Ising model on the trillium lattice, with J₁, J₂ and Y

The infinite trillium lattice has sites (2,1,−1), (0,0,0), (−1,2,1), (1,−1,2), repeated with periods (4,0,0), (0,4,0) and (0,0,4), with metric R² = x² + y² + z². Each site has a spin σ = ±1, and H = Σ J σᵢσⱼ + Σ Y σᵢσⱼσₖσₗ, counting each pair once, with couplings labelled by symmetry class. Y acts on every image of the tetrahedron (2,1,−1), (0,0,0), (4,0,0), (3,2,1) (6 per site).

class | R² | example | pairs per site
1 | 6 | (2,1,−1) to (0,0,0) | 3
2 | 14 | (0,0,0) to (3,2,1) | 6

Bound the ground-state energy per site, E₀, for (J₁, J₂, Y) = (8, −2, 1), (3, −2, 1), (−4, 2, −1) and (6, −2, −1).

With spatial averages C = ⟨σᵢσⱼ⟩ and U = ⟨σᵢσⱼσₖσₗ⟩, the energy per site is E = 3J₁C₁ + 6J₂C₂ + 6YU. An inequality that holds in every state of a small cluster can be averaged over all the cluster's symmetry images. That makes it a linear constraint on these moments in any configuration, periodic or not. Below, a, b, c, … are the values on a cluster's sites, in order, and brackets give the classes of their pairs. Each step adds a constraint that the last optimum violates, and minimizes E again. The steps were picked from a wider search, with the final certificate known.

For (8, −2, 1), E = 24C₁ − 12C₂ + 6U. Term by term, E ≥ −42 at the moments (C₁, C₂, U) = (−1, 1, −1).
On the equilateral triangle a (−2,1,−1), b (0,0,0), c (−1,2,1) [all pairs in class 1], ⟨(a+b+c)²⟩ = 3 + 6C₁ ≥ 1, as the sum is odd, so L₁ = 1 + 3C₁ ≥ 0. It was −2 at the last optimum; now linear programming gives E ≥ −26 at (−1/3, 1, −1).
On the triangle a (0,0,0), b (3,2,1), c (1,3,2) [bc in class 1; ab, ac in 2], (b+c−a)² ≥ 1 gives L₂ = 1 + C₁ − 2C₂ ≥ 0. It was −4/3; now E ≥ −18 at (−1/3, 1/3, −1).
On the tetrahedron a (2,1,−1), b (0,0,0), c (4,0,0), d (3,2,1), add these lines, whose means follow the arrows:
  ab + cd → 2C₁
  abcd → U
Over 2⁴ states the least sum is −1, so L₃ = 1 + 2C₁ + U ≥ 0. It was −2/3; now E ≥ −14 at (−1/3, 1/3, −1/3).
On a (2,1,−1), b (0,0,0), c (4,0,0), d (3,2,1), e (1,−1,2), add:
  ac + ad + be + cd → 4C₁
  −(ae + ce + de) → −3C₂
  abcd → U
Over 2⁵ states the least sum is −2, so L₄ = 2 + 4C₁ − 3C₂ + U ≥ 0. It was −2/3; now E ≥ −34/3 at (−1/3, 1/9, −1/3).
The certificate is E + 34/3 = (4/3)L₁ + 2L₃ + 4L₄, in which no term is negative. From above, a search of periodic cells suggests σ = −1 only where z ≡ 0 mod 3 (12-site cell). Per cell 24 of 36 and 32 of 72 pairs are antiparallel, which matches the optimum, so E₀ = −34/3.
Relative to the ordering energy (a uniformly random configuration’s energy minus this one’s), 34/3, the gap went 271%, 129%, 59%, 24%, 0, and dropping one constraint reopens it to 24% (L₁), 12% (L₃) or 24% (L₄). For general couplings the multipliers are (3J₁ + 4J₂ − 12Y)/3 on L₁, 2J₂ + 6Y on L₃ and −2J₂ on L₄. Varying Y alone, the proof holds for 2/3 ≤ Y ≤ 4/3. Below 2/3 the structure is beaten by σ = −1 only where 2x + y + z ≡ 0, 5, 7 mod 8 (8-site cell), with moments (−1/3, 1/3, 1/3).

For (3, −2, 1), E = 9C₁ − 12C₂ + 6U. With L₁ to L₄, E ≥ −57/5 at (1/5, 3/5, −1).
On the sites of L₃, add:
  −ac → −C₁
  −bd → −C₂
  abcd → U
Over 2⁴ states the least sum is −1, so L₅ = 1 − C₁ − C₂ + U ≥ 0. It was −4/5; now E ≥ −9 at (−1/11, 3/11, −9/11).
On a (2,1,−1), b (0,0,0), c (4,0,0), d (3,2,1), e (1,3,2), f (2,1,3), add:
  3ab + 2(de + ef) + df → 8C₁
  cf − 2(ae + bf) − 3bd − 4be → −10C₂
  bc − af → 0, in a further class 3, with R² = 16
  2adef + abcd + acdf → 4U
Over 2⁶ states the least sum is −6, so L₆ = 3 + 4C₁ − 5C₂ + 2U ≥ 0. It was −4/11; now E ≥ −41/5 at (−1/15, 1/5, −13/15).
On a (2,1,−1), b (0,0,0), c (4,0,0), d (3,2,1), e (2,1,3), add:
  be → C₂
  abcd + acde → 2U
Over 2⁵ states the least sum is −1, so L₇ = 1 + C₂ + 2U ≥ 0. It was −8/15; now E ≥ −8 at (0, 1/3, −2/3).
The certificate is E + 8 = (1/2)L₅ + (19/8)L₆ + (3/8)L₇. Take σ = −1 only where 2x + 2y + z ≡ 0, 1, 11 mod 12 (12-site cell). Per cell 18 of 36 and 24 of 72 pairs are antiparallel, which matches the optimum, so E₀ = −8.
Relative to the ordering energy, 8, the gap went 43%, 13%, 2.5%, 0, and dropping one constraint reopens it to 13% (L₅), 13% (L₆) or 2.5% (L₇). As C₂ = 1/3 − (1/3)L₅ − (1/12)L₆ + (1/4)L₇, any configuration within ε of E₀ has 1/3 − (2/3)ε ≤ C₂ ≤ 1/3 + (2/3)ε.

For (−4, 2, −1), E = −12C₁ + 12C₂ − 6U. With L₁ to L₇, E ≥ −30 at (1, −1, 1).
On (2,1,−1), (0,0,0), (−1,2,1) [ab, bc in 1; ac in 2], (a−b+c)² ≥ 1 gives L₈ = 1 − 2C₁ + C₂ ≥ 0. It was −2; now E ≥ −18 at (0, −1, 1).
On (1,3,−2), (0,0,0), (3,2,1) [all pairs in class 2], (a+b+c)² ≥ 1 gives L₉ = 1 + 3C₂ ≥ 0. It was −2; now E ≥ −14 at (1/3, −1/3, 1).
On the sites of L₃, add:
  −ac → −C₁
  bd → C₂
  −abcd → −U
Over 2⁴ states the least sum is −1, so L₁₀ = 1 − C₁ + C₂ − U ≥ 0. It was −2/3; now E ≥ −10 at (1/3, −1/3, 1/3).
On a (2,1,−1), b (0,0,0), c (4,0,0), d (3,−2,1), e (3,2,1), f (1,−1,2), g (2,1,3), add:
  −(ac + ae + ce) − 3(bf + df + fg) → −12C₁
  3(bd + bg + dg) + af + cf + ef → 12C₂
  −3(abce + acde + aceg) → −9U
Over 2⁷ states the least sum is −9, so L₁₁ = 3 − 4C₁ + 4C₂ − 3U ≥ 0. It was −2/3; now E ≥ −26/3 at (1/3, −1/3, 1/9).
On the sites of L₁₁, add:
  −(ac + ae + ce) − 2(ab + cd + eg) − 3(bf + df + fg) → −18C₁
  3(bd + bg + dg) + af + cf + ef → 12C₂
  −(abce + acde + aceg) → −3U
Over 2⁷ states the least sum is −9, so L₁₂ = 3 − 6C₁ + 4C₂ − U ≥ 0. It was −4/9; now E ≥ −58/7 at (5/21, −1/3, 5/21).
The certificate is E + 58/7 = (4/7)L₉ + (12/7)L₁₁ + (6/7)L₁₂. Take σ = −1 only at (2,1,−5), (0,0,−4), (3,2,−3), (1,−1,−2), (1,3,−2), (5,3,−2), (2,1,−1), (0,0,0), (0,4,0), (−1,−2,1), (−5,2,1), (1,−1,2), (2,1,3), (6,1,3), (0,0,4), (−1,2,5), with periods (4,4,4), (4,−4,4), (8,0,−8) (32-site cell). Per cell 36 of 96 and 128 of 192 pairs are antiparallel, and the moments are (1/4, −1/3, 1/6), so −58/7 ≤ E₀ ≤ −8. The gap, (12/7)·(1/6) = 2/7, comes from L₁₁ = 1/6. The search did not close it.
Relative to the ordering energy, 8, the gap went 275%, 125%, 75%, 25%, 8.3%, 3.6%, and dropping one constraint widens it to 15% (L₉), 15% (L₁₁) or 8.3% (L₁₂). The simpler choice of σ = −1 only where y − z ≡ 0, 1, 4 mod 8 (8-site cell) has moments (0, −1/3, 1/3), so the certificate's nonzero terms are L₁₁ = 2/3 and L₁₂ = 4/3, and it lies (12/7)·(2/3) + (6/7)·(4/3) = 16/7 above the lower bound.

For (6, −2, −1), E = 18C₁ − 12C₂ − 6U. With L₁ to L₁₂, E ≥ −16 at (−1/3, 1/3, 1).
On the sites of L₃, add:
  ac → C₁
  −bd → −C₂
  −abcd → −U
Over 2⁴ states the least sum is −1, so L₁₃ = 1 + C₁ − C₂ − U ≥ 0. It was −2/3; now E ≥ −12 at (−1/3, 1/3, 1/3).
The certificate is E + 12 = 3L₁ + 3L₂ + 6L₁₃. Take σ = −1 only where 2x + y + z ≡ 0, 5, 7 mod 8 (8-site cell). Per cell 16 of 24 and 16 of 48 pairs are antiparallel, which matches the optimum, so E₀ = −12.
Relative to the ordering energy, 12, the gap went 33%, 0, and dropping one constraint reopens it to 14% (L₁) or 33% (L₁₃). Dropping just L₂ costs nothing. For general couplings the multipliers are J₁ + J₂ + Y on L₁, 3Y − 3J₂ on L₂ and −6Y on L₁₃. Varying J₂ alone, the proof holds for −5 ≤ J₂ ≤ −1. Below −5 the structure is beaten by σ = +1 everywhere, with moments (1, 1, 1). Above −1 it is beaten by σ = −1 only where x − 2y − z ≡ 0, 2, 4, 6, 9, 13 mod 16 (16-site cell), with moments (−1/3, 1/6, 1/2).

The searches whose results were kept took 2 s.